A random-field ferromagnet on the triangular lattice, repeating every 20 sites

The infinite triangular lattice consists of the integer points (x, y), with metric R² = x² + xy + y². Spins σ = ±1 have H = −Σ J σσ′ − Σ η σ, with bonds on the pairs at R² = 1. The couplings have periods (5,0) and (0,4). Counting x from 0 along each row, the rows y = 0 to 3 of a cell are abcde, fghij, klmno, pqrst. Two letters name a bond, which may cross into the next cell. Unless listed, J = 1 and η = 0.

Sample 1: η = −2 on s, t; η = −4 on f; η = −5 on g; η = 5 on k, p; η = −6 on e; η = 6 on h.
Sample 2: η = −1 on k; η = 1 on f, i; η = −3 on j; η = −4 on q; η = −6 on e; η = 6 on o.
Sample 3: η = −1 on e, h; η = −2 on n, t; η = 2 on l; η = −3 on i; η = 3 on s; η = 4 on a; η = −5 on c, j, k, r; η = 6 on g, p.
Sample 4: η = 1 on m, p; η = −2 on q; η = 2 on e, j; η = 3 on d, n; η = −4 on h, o; η = 4 on t; η = −5 on f; η = 5 on l; η = −6 on a; η = 6 on c, i.

Bound each sample's ground-state energy per cell, E₀, over all configurations of the infinite lattice.

Per cell, E = −S + 2W, where S is the sum of the strengths |J| and |η|, and W is that sum over the broken (positive) terms. A path of bonds between opposite fields, written [a…b], must break a bond or an end's field. If such paths are weighted so that those through each term add to at most its strength, their total weight is at most W. Those tried here repeat no letter and have at most 6 terms.

Sample 1 has S = 95. Its shortest candidates have 3 terms ([ep], [fk], [gh], [gk], [kt], [pt]), and the best weights give W ≥ 6. Breaking ep, fk, gh, gk, kt, pt in every cell would pay for these, but gives [eih] no break. Allowing up to 4, 5, 6 terms (33, 134, 576 candidates) gives 12, 14, 16.
The certificate puts weight 1 on [ep], [fk], [gk], [gh], [kt], [pt], [eih], [edh], [fap], [fok], [glk], [gch], [gbqp], [hmrs], [eaqlp], [hlmns]. So E₀ ≥ −95 + 2·16 = −63.
Setting σ = +1 only on k, p breaks ap, ep, fk, gk, kl, ko, kt, lp, pq, pt, h (a single letter is a field), so W = 16 and E₀ = −63. The shortest paths proved 38% of W.

Sample 2 has S = 82. Its shortest candidates have 3 terms ([ei], [fj], [fk], [ij], [jo], [ko]), and the best weights give W ≥ 4. Breaking jo, f, i, k in every cell would pay for these, but gives [eto] no break. Allowing up to 4, 5 terms (25, 108 candidates) gives 7, 8.
The certificate puts weight 1 on [ei], [jo], [ko], [eto], [eaf], [jno], [jfo], [osrq]. So E₀ ≥ −82 + 2·8 = −66.
Setting σ = −1 on the whole cell breaks f, i, o, so W = 8 and E₀ = −66. The shortest paths proved 50% of W.

Sample 3 has S = 110. Its shortest candidates have 3 terms ([ae], [aj], [cg], [cs], [ep], [gh], [gk], [hl], [kl], [kp], [ns], [pt], [rs], [st]), and the best weights give W ≥ 11. Breaking aj, cg, gk, kl, kp, pt, e, h, s in every cell would pay for these, but gives [afk] no break. Allowing up to 4, 5 terms (82, 405 candidates) gives 19, 21.
The certificate puts weight 1 on [cs], [cg], [ep], [gk], [hl], [kp], [ns], [pt], [st], [afj], [aqr], [abc], [aej], [chg], [jap], [klp], [glmr], [gbfk], [gfoj], [imql], [pqbr]. So E₀ ≥ −110 + 2·21 = −68.
Setting σ = −1 on the whole cell breaks a, g, l, p, s, so W = 21 and E₀ = −68. The shortest paths proved 52% of W.

Sample 4 has S = 114. Its shortest candidates have 3 terms ([ae], [aj], [ap], [ch], [dh], [fj], [hi], [hl], [hm], [jo], [lq], [mq], [no], [ot], [pq]), and the best weights give W ≥ 12. Breaking ae, ch, dh, hi, hl, lq, no, ot, j, m, p in every cell would pay for these, but gives [apl] no break. Allowing up to 4, 5 terms (95, 456 candidates) gives 19, 20.
The certificate puts weight 1 on [ap], [aj], [ae], [ch], [dh], [hl], [hi], [mq], [no], [ot], [aql], [cgf], [cbf], [dso], [epq], [fkl], [foj], [fjn], [okt], [abgl]. So E₀ ≥ −114 + 2·20 = −74.
Setting σ = −1 only on a, f, o breaks ab, ae, aj, ap, aq, bf, fg, fj, fk, jo, ko, no, os, ot, h, q, so W = 20 and E₀ = −74. The shortest paths proved 60% of W.

All this took 0.5 s, with the cell's paths already listed.